Pairing of 35 active electrons in shells of a cubic grain: quasi-spin bounds

Above six frozen levels, the model keeps six levels at ε = 0, 1, 2, 4, 5, 7 (in model units), with room for 3, 3, 3, 6, 3, 3 time-reversed pairs. Of the 35 electrons, one in level 5 stays unpaired (seniority 1), and its fixed energy 5 is left out. With p_j pairs in level j, and S₊ = Σ S_j₊ creating a pair in any state,
H = 2 p₂ + 4 p₃ + 8 p₄ + 10 p₅ + 14 p₆ − G S₊S₋, G = 0.2.
Bound the lowest energy E in this sector.

Bounds are rounded outwards (lower ones down, upper ones up), and the terms that go into them to the safe side. Gaps come from the printed numbers, unless stated otherwise.

Blocking leaves Ω = 3, 3, 3, 6, 2, 3 places for 17 pairs. The levels are quasi-spins 3/2, 3/2, 3/2, 3, 1, 3/2, with S_j₊S_j₋ = p_j(Ω_j − p_j + 1). The Fermi sea p = (3, 3, 3, 6, 2, 0) gives E ≤ 86 − 0.2·(3·1 + 3·1 + 3·1 + 6·1 + 2·1) = 82.6. The total quasi-spin is ≤ 10, so its Casimir gives S₊S₋ ≤ 17·4 = 68 and E ≥ 86 − 0.2·68 = 72.4. The state φ that attains 68 fills each level to 17/20, and has energy (17/20)·128 − 13.6 ≤ 95.200.

Schur complement. The state φ draws 17 of 20 places without replacement, so its energy variance is (17·3/19)·[1232/20 − (128/20)²] ≤ 55.4022. Orthogonal to φ the quasi-spin is ≤ 9, so S₊S₋ ≤ 16·3 and H ≥ 86 − 0.2·48 = 76.4. The lower root of (95.2 − E)(76.4 − E) = 55.4022 gives E ≥ 73.809.

Barta. No off-diagonal element of H is positive, so E is at least the least local energy Hψ/ψ of any ψ > 0. With the amplitude Π x_j^p_j on each placement of the 17 pairs, Hψ/ψ = Σ 2ε_j p_j − G[17 + (Σ p_j/x_j)(Σ (Ω_j − p_j) x_j)]. For x = 1, 0.867, 0.733, 0.466, 0.334, 0.0659, the five lowest of the 55 fillings p and the highest are
(3, 0, 3, 6, 2, 3): 122 − 0.2·(17 + 71.4799·2.601) ≥ 81.416
(2, 1, 3, 6, 2, 3): 124 − 0.2·(17 + 71.6333·2.734) ≥ 81.430
(3, 1, 2, 6, 2, 3): 120 − 0.2·(17 + 71.269·2.467) ≥ 81.435
(0, 3, 3, 6, 2, 3): 128 − 0.2·(17 + 71.9401·3) ≥ 81.435
(3, 3, 3, 6, 2, 0): 86 − 0.2·(17 + 29.4166·0.1977) ≥ 81.436
(2, 3, 3, 6, 2, 1): 100 − 0.2·(17 + 43.5911·1.1318) ≥ 86.732
So E ≥ 81.416.

Pair vibrations (RPA). Close the lowest five levels, with 17 pairs and energy 86. Let b = S_j₋/√Ω_j above and S_j₊/√Ω_j below. Then b†b is at most the number of excitations and [b, b†] ≤ 1, so Bogoliubov's sum of squares for true bosons, if stable, still bounds H from below. The modes solve
3/z + 3/(z − 2) + 3/(z − 4) + 6/(z − 8) + 2/(z − 10) + 3/(14 − z) = 1/0.2.
At z = 11.7975 the left side is at most 0.25430 + 0.30621 + 0.38474 + 1.57999 + 1.11266 + 1.36209 < 1/0.2, so this chemical potential is stable, and the roots below that are ≤ 0.3563, 2.4424, 4.599, 9.1248 and 11.7975. Their shifts from the closed levels give the zero-point energy, so E ≥ 86 − (0.3563 − 0) − (2.4424 − 2) − (4.599 − 4) − (9.1248 − 8) − (11.7975 − 10) ≥ 81.680.

Cauchy–Schwarz. Here the hole ordering S₊S₋ = S₋S₊ + 14 does better. With weights w = 0.0441, 0.0517, 0.0624, 0.2138, 0.1107, 0.5173 of sum 1, S₋S₊ ≤ Σ S_j₋S_j₊/w_j, so H ≥ Σ f_j(p_j) − 2.8 with convex f_j:
f₁ = −(0.2/0.0441)(p + 1)(3 − p), increments −4.535, 4.535, 13.605
f₂ = 2 p − (0.2/0.0517)(p + 1)(3 − p), increments −1.868, 5.868, 13.605
f₃ = 4 p − (0.2/0.0624)(p + 1)(3 − p), increments 0.795, 7.205, 13.615
f₄ = 8 p − (0.2/0.2138)(p + 1)(6 − p), increments 4.258, 6.129, 8.000, 9.871, 11.742, 13.613
f₅ = 10 p − (0.2/0.1107)(p + 1)(2 − p), increments 10.000, 13.613
f₆ = 14 p − (0.2/0.5173)(p + 1)(3 − p), increments 13.613, 14.387, 15.160
The 17 smallest increments end at 13.613 (next: 13.615) and give p = (3, 3, 2, 6, 2, 1), so E ≥ 0 + 6 − 1.6154 + 48 + 20 + 12.4535 − 2.8 ≥ 82.0381.

The projected BCS state (S₁₊ + 0.86 S₂₊ + 0.71 S₃₊ + 0.42 S₄₊ + 0.28 S₅₊ + 0.028 S₆₊)¹⁷|blocked⟩/17! has a squared norm of about 1.13×10⁻⁸, the t¹⁷ coefficient of (1 + t)³ (1 + 0.7396 t)³ (1 + 0.5041 t)³ (1 + 0.1764 t)⁶ (1 + 0.0784 t)² (1 + 0.000784 t)³. It has ⟨p⟩ ≈ 2.99, 2.99, 2.99, 5.93, 1.95, 0.153 and, from unrounded values, Σ 2ε_j⟨p_j⟩ ≤ 86.96152 and ⟨S₊S₋⟩ ≥ 24.39524, so E ≤ 86.96152 − 0.2·24.39524 ≤ 82.0825. Barta's least and greatest local energies Hψ/ψ for a converged ψ > 0 (55 components, 20 ms) give 82.0685 ≤ E ≤ 82.0686, with ⟨p⟩ ≈ 2.99, 2.99, 2.99, 5.92, 1.94, 0.161. That upper bound is a gain of 0.5314 on the sea, of which this projected state misses 2.6%.

The column G = 0.2 gives the gap from each lower bound above to 82.0686, as a share of that gain. The other two use their own gains, and retuned, unrounded bounds.
method | G = 0.05 | G = 0.2 | G = 0.8 | time
Casimir | 13088% | 1819% | 89% | <1 ms
Schur | 19805% | 1554% | 37% | <1 ms
Barta | 188% | 123% | 2.3% | 60 ms
bosons | 2.1% | 73% | 25% | 0.2 s
Cauchy–Schwarz | 0.047% | 5.7% | 24% | 80 ms